Spin-3/2 Ising model on the half-garnet lattice, with J₁, h and D

The infinite half-garnet lattice has sites (3,0,−2), (2,1,0), (−2,3,0), (0,2,1), (1,0,2), (0,−2,3), repeated with periods (4,4,4), (4,−4,4) and (−4,4,4), with metric R² = x² + y² + z². Each site has a doubled spin S = ±1 or ±3, and H = Σ J SᵢSⱼ + Σ D Sᵢ² − Σ h Sᵢ, counting each pair once, with couplings labelled by symmetry class.

class | R² | example | pairs per site
1 | 6 | (2,1,0) to (0,2,1) | 2

Bound the ground-state energy per site, E₀, for (J₁, h, D) = (4, 35, 4), (3, 2, 2) and (−4, 1, 1).

With spatial averages M = ⟨S⟩, Q = ⟨S²⟩ and C = ⟨SᵢSⱼ⟩, the energy per site is E = 2J₁C₁ − hM + DQ. An inequality that holds in every state of a small cluster can be averaged over all the cluster's symmetry images. That makes it a linear constraint on these moments in any configuration, periodic or not. Below, a, b, c, … are the values on a cluster's sites, in order, and brackets give the classes of their pairs. Each step adds a constraint that the last optimum violates, and minimizes E again. The steps were picked from a wider search, with the final certificate known.

For (4, 35, 4), E = −35M + 4Q + 8C₁. Term by term, E ≥ −173 at the moments (M, Q, C₁) = (3, 1, −9).
On the site a (2,1,0), ⟨(a−2)²⟩ = 4 − 4M + Q ≥ 1, as the sum is odd, so L₁ = 3 − 4M + Q ≥ 0. It was −8 at the last optimum; now linear programming gives E ≥ −141 at (3, 9, −9).
On (2,1,0), (0,2,1) [in class 1], (a+b−3)² ≥ 1 gives L₂ = 4 − 6M + Q + C₁ ≥ 0. It was −14; now E ≥ −178/3 at (2/3, 9, −9).
On the sites of L₂, (a+b−1)² ≥ 1 gives L₃ = −2M + Q + C₁ ≥ 0. It was −4/3; now E ≥ −55 at (1, 9, −7).
On the sites of L₂, −3a − 3b + ab ≥ −9 in all 4² states, so L₄ = 9 − 6M + C₁ ≥ 0. It was −4; now E ≥ −39 at (1, 5, −3).
On the equilateral triangle a (2,1,0), b (0,2,1), c (1,0,2) [all pairs in class 1], (a+b+c−4)² ≥ 1 gives L₅ = 5 − 8M + Q + 2C₁ ≥ 0. It was −4; now E ≥ −26 at (2, 5, 3).
On the sites of L₅, (a+b+c−6)² ≥ 1 gives L₆ = 35 − 36M + 3Q + 6C₁ ≥ 0. It was −4; now E ≥ −25 at (5/3, 11/3, 7/3).
The certificate is E + 25 = (13/4)L₅ + (1/4)L₆, in which no term is negative. From above, a search of periodic cells suggests S = −1 where z ≡ 1 mod 2; otherwise S = +3 (6-site cell). Per cell SᵢSⱼ sums to 12 over 12 pairs, and the moments are (5/3, 19/3, 1), so E₀ = −25.
Relative to the ordering energy (a uniformly random configuration’s energy minus this one’s), 20 + 25 = 45, the gap went 329%, 258%, 76%, 67%, 31%, 2.2%, 0, and dropping one constraint reopens it to 29% (L₅) or 2.2% (L₆).

For (3, 2, 2), E = −2M + 2Q + 6C₁. With L₁ to L₆, E ≥ −42 at (−3, 3, −9).
On the sites of L₂, (a+b+1)² ≥ 1 gives L₇ = 2M + Q + C₁ ≥ 0. It was −12; now E ≥ −94/3 at (−1/3, 9, −25/3).
On the sites of L₅, (a+b+c)² ≥ 1 gives L₈ = −1 + 3Q + 6C₁ ≥ 0. It was −24; now E ≥ −28/3 at (2/3, 9, −13/3).
On the sites of L₅, (a+b+c−2)² ≥ 1 gives L₉ = 1 − 4M + Q + 2C₁ ≥ 0. It was −4/3; now E ≥ −26/3 at (1/3, 9, −13/3).
On the sites of L₅, ab + ac + bc ≥ −9 in all 4³ states, so L₁₀ = 3 + C₁ ≥ 0. It was −4/3; now E ≥ −6 at (1/3, 19/3, −3).
The certificate is E + 6 = (1/2)L₈ + (1/2)L₉ + 2L₁₀. Take S = −3 where x ≡ 1, 3 mod 4; S = +3 for 2; otherwise S = +1 (6-site cell). Per cell SᵢSⱼ sums to −36 over 12 pairs, which matches the optimum, so E₀ = −6.
Relative to the ordering energy, 10 + 6 = 16, the gap went 225%, 158%, 21%, 17%, 0, and dropping one constraint reopens it to 25% (L₈), 4.2% (L₉) or 17% (L₁₀). For general couplings the multipliers are (4D − h)/12 on L₈, h/4 on L₉ and 2J₁ − 2D on L₁₀. Varying h alone, the proof holds for 0 ≤ h ≤ 8. Above 8 the structure is beaten by S = −3 where y ≡ 1 mod 2; otherwise S = +3 (6-site cell), with moments (1, 9, −3).

For (−4, 1, 1), E = −M + Q − 8C₁. With L₁ to L₁₀, E ≥ −72 at (1, 1, 9).
On the sites of L₂, (a−b+1)² ≥ 1 gives L₁₁ = Q − C₁ ≥ 0. It was −8; now E ≥ −66 at (3, 9, 9).
The certificate is E + 66 = L₁₁ + (3 − M) + 7(9 − C₁). Take S = +3 everywhere. Per cell SᵢSⱼ sums to 108 over 12 pairs, which matches the optimum, so E₀ = −66.
Relative to the ordering energy, 5 + 66 = 71, the gap went 8.5%, 0, and dropping one constraint reopens it to 8.5% (L₁₁). As Q = 9 + L₁₁ − (9 − C₁), and Q ≤ 9 always, any configuration within ε of E₀ has 9 − (1/7)ε ≤ Q ≤ 9.

The searches whose results were kept took 0.2 s.